Weighted clusters for the transverse-field Ising antiferromagnet on the bilayer maple-leaf lattice, J = (1, 1, 1, 1), h = 2

Spins 1/2 with Pauli matrices X, Y, Z sit on the infinite bilayer maple-leaf lattice. Its 2D cell has twelve sites (A1 to A12), and A10(0,−1) is A10 shifted by (0,−1) cells. Each cell's 36 bonds form four symmetry classes:
class 1, J₁ = 1: A1–A2, A1–A4, A2–A4, A3–A5, A3–A10, A5–A10, A6–A9, A6–A12, A7–A8, A7–A11, A8–A11, A9–A12 (in a layer, making triangles)
class 2, J₂ = 1: A1–A10(0,−1), A2–A5(1,0), A3–A4, A6–A11, A7–A9(−1,0), A8–A12(0,1) (in a layer, making dimers)
class 3, J₃ = 1: A1–A3(0,−1), A1–A5(1,0), A2–A3, A2–A10(1,0), A4–A5, A4–A10(0,−1), A6–A7, A6–A8(0,−1), A7–A12(−1,0), A8–A9(−1,0), A9–A11, A11–A12(0,1) (in a layer, making hexagons)
class 4, J₄ = 1: A1–A12, A2–A9, A3–A11, A4–A6, A5–A7, A8–A10 (rungs, making dimers)
H = Σ J ZᵢZⱼ − h Σ Xᵢ counts each bond once, with h = 2. Bound the ground-state energy per site, e.

Bounds are rounded outwards (lower ones down, upper ones up). Gaps and percentages come from the printed numbers.

Let z₁, z₂, z₃, z₄ be the means of ⟨ZZ⟩ over each class and x that of ⟨X⟩ over the sites. Then e = z₁ + 0.5 z₂ + z₃ + 0.5 z₄ − 2x. A site's X term anticommutes with its half of its bonds, of norm 3. Their squares add, so e ≥ −√(2² + 3²) ≥ −3.6056.

Any state bounds e from above. These repeat a unit along the given cell vectors, perhaps with commuting or disjoint gates on top, so that interval arithmetic can evaluate them on the infinite lattice.
optimized unit | repeated by | e ≤
24 unentangled spins | (1,2) (1,0) | −2.3008
24 spins with 72 commuting gates exp(−iθSᶻSᶻ), one a bond, in local axes | (1,2) (1,0) | −2.3465
one 16-site and one 8-site cluster | (1,2) (1,0) | −2.3337
one 16-site and one 8-site cluster joined by five 4-site gates | (1,2) (1,0) | −2.3472

For Anderson's cluster bound, spread one cell's total couplings, 12 for z₁, 6 for z₂, 12 for z₃, 6 for z₄ and −24 for x, over the matching terms in a cluster, to make an operator W. Averaged over its symmetry copies, ⟨W⟩ = 12e in the ground state, so e ≥ λ/12 for its lowest eigenvalue λ. The weights can be tuned, and other terms added with weights that cancel over equivalent places, since neither changes that average. These are five of 36 clusters tried with tuned weights, each the best trade-off of bound and simplicity in its size range, except III, picked as a weaker contrast:
I, a class-3 bond with four of its nine neighbours: A1, A3(0,−1), A10(0,−1), A11(0,−1), A12, A5(0,−1)
II, A1 with its six neighbours and one further site: A1, A5(1,0), A2, A4, A10(0,−1), A3(0,−1), A12, A7(1,0)
III, a square with four of its twelve neighbours: A1, A12, A8(0,−1), A10(0,−1), A4, A6, A3(0,−1), A11(0,−1)
IV, A1 with its six neighbours and four further sites: A1, A5(1,0), A2, A4, A10(0,−1), A3(0,−1), A12, A7(1,0), A9, A11(0,−1), A8(0,−1)
V, a class-1 triangle with six of its nine neighbours and three further sites: A1, A2, A4, A3, A5(1,0), A10(0,−1), A6, A9, A12, A11, A7(1,0), A8(0,−1)

The table has certified lower bounds on e, with the number of free weights in brackets. The gap is from a row's best bound to the best trial state's energy, relative to that energy's magnitude, 2.3472.
cluster | sites | bonds by class | equal weights | tuned weights | added pair terms | added three-site terms | gap | seconds
I | 6 | 3+1+2+2 | −2.8456 | −2.5297 (9) | −2.4895 (23) | −2.4864 (41) | 5.9% | 0.3
II | 8 | 4+2+4+2 | −2.6356 | −2.4777 (15) | −2.4517 (46) | −2.4468 (127) | 4.2% | 11
III | 8 | 4+2+4+4 | −2.5885 | −2.5661 (2) | −2.5635 (4) | none free | 9.2% | 0.3
IV | 11 | 6+4+5+5 | −2.5658 | −2.4529 (26) | −2.4342 (124) | not run | 3.7% | 32
V | 12 | 6+6+6+6 | −2.4994 | −2.4638 (2) | −2.4637 (4) | not run | 5.0% | 4
On IV, tuned weights close 52% of the gap from −2.5658 and added pair terms 8.6%. The 6 sites of I beat the 8 of III by 0.0771.

Number the sites of V from 1 to 12. Each row's terms share its weight evenly.
for | terms | equal weight | mean in a ground state of that W | tuned weight
z₁ | 1–2, 1–3, 2–3, 7–8, 7–9, 8–9 | 12 | −0.258 | 12
z₂ | 1–6, 2–5, 3–4, 7–10, 8–11, 9–12 | 6 | −0.015 | 6
z₃ | 1–5, 2–4, 3–6, 7–12, 8–10, 9–11 | 12 | −0.469 | 12
z₄ | 1–9, 2–8, 3–7 | 3 | −0.476 | 6.7
z₄ | 4–10, 5–11, 6–12 | 3 | −0.397 | −0.7
x | 1, 2, 3, 7, 8, 9 | −12 | 0.727 | −22.7
x | 4, 5, 6, 10, 11, 12 | −12 | 0.819 | −1.3
Equal weights let x be 0.727 on site 1 but 0.819 on the equivalent site 4. Tuning gives these two terms the weights −3.8 and −0.22, and both means become 0.755 in a mixture of the tuned W's lowest states. With these rounded weights, interval Cholesky factorization proves W ≥ −29.5654, so e ≥ −2.4638.

The best lower bound is the table's entry for IV with added pair terms, whose certificate isn't printed. So −2.4342 ≤ e ≤ −2.3472, which is 0.0464 to 0.1334 below the unentangled state's −2.3008. Diagonalizing 12 sites with periods (1,0) (0,1) gives an uncertified −2.2337, which the upper bound rules out for the infinite lattice.
uncertified mean | optimum of cluster IV | best trial state | difference × coefficient in e
z₁ | −0.2499 | −0.2256 | 0.0243
z₂ | −0.0499 | 0.0096 | 0.0298
z₃ | −0.4155 | −0.4810 | −0.0655
z₄ | −0.4860 | −0.5518 | −0.0329
x | 0.7504 | 0.6847 | 0.1314
The last column adds up to 0.0871, which differs from cluster IV's gap of 0.0870 owing to rounding.

Retuning cluster IV, without added terms, at other values of h gives these bounds, beside some of its uncertified means:
h | e ≥ | x
0.5 | −1.7114 | 0.18
1 | −1.8534 | 0.40
1.5 | −2.1073 | 0.61
2.5 | −2.8563 | 0.85
3 | −3.2924 | 0.89
4 | −4.2137 | 0.94
Used as a trial state at another h, the original ground state has energy e + (−x)(h − 2), which can't be below that row's bound. Since e ≤ −2.3472, h = 4 gives x ≤ (−4.2137 + 2.3472)/(−2) ≤ 0.934 and h = 1 gives x ≥ (−1.8534 + 2.3472)/1 ≥ 0.493.